He⁺ in a spherical cavity with a screening cloud and a Robin wall: local-energy bounds

In atomic units, H = −½∇² − 2/r + 1.5 − ½r² acts in the 3D continuum region r < 1, with ∂ψ/∂r = −½ψ at r = 1. The terms after the first two are the potential of a uniform cloud of charge −1 that fills the ball. Bound E, the lowest level with ℓ = 0, from both sides. Levels are counted within that sector.

Bounds are rounded outwards (lower ones down, upper ones up). Gaps come from the printed numbers.

Put r = x and write the radial function as f(x). On 0 < x < 1,
  Hf = [−x f″ − 2f′ − (4 − 3x + x³)f]/(2x).
The boundary condition is f′(1) = −½f(1). If f > 0 inside, E lies between the extremes of the local energy e = Hf/f (Barta). For e to stay finite, f needs f′(0) = −2f(0) (the cusp).

For f = a₀ + a₁x + a₂x² that means 2a₀ + a₁ = 0 and a₀ + 3a₁ + 5a₂ = 0, so f = 1 − 2x + x². It has a multiple zero at an end, and gives no two-sided bound.

Degree 3 allows:
  f = 8 − 16x + 15x² − 5x³,
  f′ = −16 + 30x − 15x²,
  f″ = 30 − 30x,
  2x·Hf = −2x − 48x² + 57x³ + x⁴ − 15x⁵ + 5x⁶,
  e = (−2 − 48x + 57x² + x³ − 15x⁴ + 5x⁵)/(16 − 32x + 30x² − 10x³).
Expand both polynomials in x^j(1 − x)^(5 − j):
j | numerator | denominator | ratio
0 | −2 | 16 | −0.13
1 | −58 | 48 | −1.21
2 | −155 | 62 | −2.50
3 | −136 | 48 | −2.83
4 | −44 | 22 | −2.00
5 | −2 | 4 | −0.50
The denominators are positive, so f has no other zero and e is a weighted mean of the ratios. Rows 3 and 0, rounded outwards, prove −2.84 ≤ E ≤ −0.12. Subdivision sharpens that to −2.15 ≤ E ≤ −0.12, with e least near x = 0.62.

Degree 7 does better:
  f = 345 − 690x + 814x² − 624x³ + 353x⁴ − 143x⁵ + 38x⁶ − 5x⁷,
  f′ = −690 + 1628x − 1872x² + 1412x³ − 715x⁴ + 228x⁵ − 35x⁶,
  f″ = 1628 − 3744x + 4236x² − 2860x³ + 1140x⁴ − 210x⁵,
  2x·Hf = −1089x + 2162x² − 2467x³ + 1696x⁴ − 779x⁵ + 323x⁶ − 219x⁷ + 128x⁸ − 38x⁹ + 5x¹⁰,
  e = (−1089 + 2162x − 2467x² + 1696x³ − 779x⁴ + 323x⁵ − 219x⁶ + 128x⁷ − 38x⁸ + 5x⁹)/(690 − 1380x + 1628x² − 1248x³ + 706x⁴ − 286x⁵ + 76x⁶ − 10x⁷).
Expand both polynomials in x^j(1 − x)^(9 − j):
j | numerator | denominator | ratio
0 | −1089 | 690 | −1.57826
1 | −7639 | 4830 | −1.58157
2 | −24375 | 15428 | −1.57992
3 | −46513 | 29468 | −1.57842
4 | −58552 | 37066 | −1.57967
5 | −50351 | 31844 | −1.58118
6 | −29546 | 18692 | −1.58068
7 | −11416 | 7230 | −1.57898
8 | −2640 | 1672 | −1.57895
9 | −278 | 176 | −1.57955
Rows 1 and 0, rounded outwards, prove −1.58158 ≤ E ≤ −1.57826. Subdivision sharpens that to −1.58005 ≤ E ≤ −1.57826, with e least near x = 0.61.

The next level in the sector is Δ ≈ 7.54 higher. Polynomials fitted to flatten e about a numerical solution's energy, checked exactly, give:
degree | lower | upper | gap/Δ | seconds
4 | −1.76 | −1.38 | 0.050 | 0.006
6 | −1.5819 | −1.5775 | 5.8e-4 | 0.01
8 | −1.5797249 | −1.5797210 | 5.2e-7 | 0.01

At E ≈ −1.580 the eigenfunction's series begins 1 − 2x + 2.36x² − 1.81x³ + 1.04x⁴ − 0.444x⁵, and f/345 begins 1 − 2x + 2.36x² − 1.81x³ + 1.02x⁴ − 0.414x⁵. The printed f of degree 7 has ⟨r⟩ ≈ 0.6387, against 0.6387 for the eigenfunction (both uncertified). Its bounds are 2.4e-4 Δ apart, while its mean energy agrees with E to 1e-8 Δ.

Local-energy bounds on the lowest level at four values of ℓ:
ℓ | lower | upper
0 | −1.5798 | −1.5797
1 | 1.4773 | 1.4774
2 | 5.2211 | 5.2212
3 | 10.0445 | 10.0446
So E lies below every level of ℓ = 1, 2 and 3.